Bazley's bounds for two charged anyons with statistics parameter 1/5 in a trap

Two anyons in a plane gain the phase exp(iπα), α = 1/5, on exchange, and their wavefunction vanishes at contact. They have H = ½(p₁² + p₂² + r₁² + r₂²) + V in oscillator units, with V = 5/r at distance r. E is the lowest level with relative angular momentum −2 + α and an unexcited centre of mass.

Bounds are rounded outwards (lower ones down, upper ones up). Gaps and other percentages come from the printed numbers.

Write the state as f(r) times the free r^(9/5) exp(−r²/4). On f, H = 19/5 + K + V, and means ⟨…⟩ have the weight r^(23/5) exp(−r²/2). Here Krᵏ = k rᵏ − k(k + 18/5) rᵏ⁻², so Kr² = −56/5 + 2r². ⟨Krᵏ⟩ = 0 and ⟨r⟩ = μ = √2 Γ(33/10)/Γ(14/5) ≈ 2.263629 give ⟨r⁻¹⟩ = (5/23)μ, ⟨r²⟩ = 28/5, ⟨r³⟩ = (33/5)μ, ⟨r⁴⟩ = 1064/25 and ⟨r⁵⟩ = (1419/25)μ.

K has eigenfunctions f₀ = 1 and f₁ = 1 − (5/28)r², at 0 and 2, and ⟨f₁²⟩ = ⟨1 − (5/14)r² + (25/784)r⁴⟩ = 1 − 2 + 19/14 = 5/14. If P projects on the first n, Schwarz's inequality gives Bazley's V ≥ P(PV⁻¹P)⁻¹P. K plus this smaller operator is an n × n matrix with all other levels untouched, so its levels are lower bounds. V⁻¹ = r/5 needs
⟨f₀|r|f₀⟩ = ⟨r⟩ = μ
⟨f₀|r|f₁⟩ = ⟨r − (5/28)r³⟩ = μ − (33/28)μ = −(5/28)μ
⟨f₁|r|f₁⟩ = ⟨r − (5/14)r³ + (25/784)r⁵⟩ = μ − (33/14)μ + (1419/784)μ = (355/784)μ.
Normalized, V⁻¹ ≈ [[0.4527, −0.1353], [−0.1353, 0.5740]], which is inverted before rounding.
n = 1 gives the level 5/(μ) ≈ 2.209, but f₁ stays at 2, so only E − 19/5 ≥ 2.
For n = 2, inverting and adding K gives [[2.376, 0.560], [0.560, 3.874]], with lowest eigenvalue 3.125 − √(0.749² + 0.560²) ≈ 2.190 < 4, so E − 19/5 ≥ 2.189.

From above, ⟨1/r − (5/28)r⟩ = (5/23)μ − (5/28)μ = (25/644)μ and ⟨1/r − (5/14)r + (25/784)r³⟩ = (5/23)μ − (5/14)μ + (165/784)μ = (1275/18032)μ give the Ritz matrix [[2.460, 0.735], [0.735, 4.241]], with lowest eigenvalue 3.3505 − √(0.8905² + 0.735²) ≈ 2.196. Here are the bounds on E − 19/5, with gaps relative to V's shift of this level, about 2.19.
n | lower | upper | gap
1 | 2.000 | 2.461 | 21%
2 | 2.1899 | 2.1962 | 0.29%
4 | 2.1918 | 2.1934 | 0.073%
8 | 2.19259 | 2.19289 | 0.014%
16 | 2.192770 | 2.192829 | 0.0027%
32 | 2.192809 | 2.192821 | 0.00055%
The last step divides the gap by 0.0027/0.00055 ≈ 4.9 ≈ 2^2.3, and 87% of the rest is the lower bound's, measured from the middle of the final enclosure. Even functions miss the cusp f′(0)/f(0) = 25/23. Inner projections and Rayleigh–Ritz on 4 powers of r, odd ones included (10 ms), give 2.192819453 ≤ E − 19/5 ≤ 2.192819493. Altogether 5.992819453 ≤ E ≤ 5.992819493.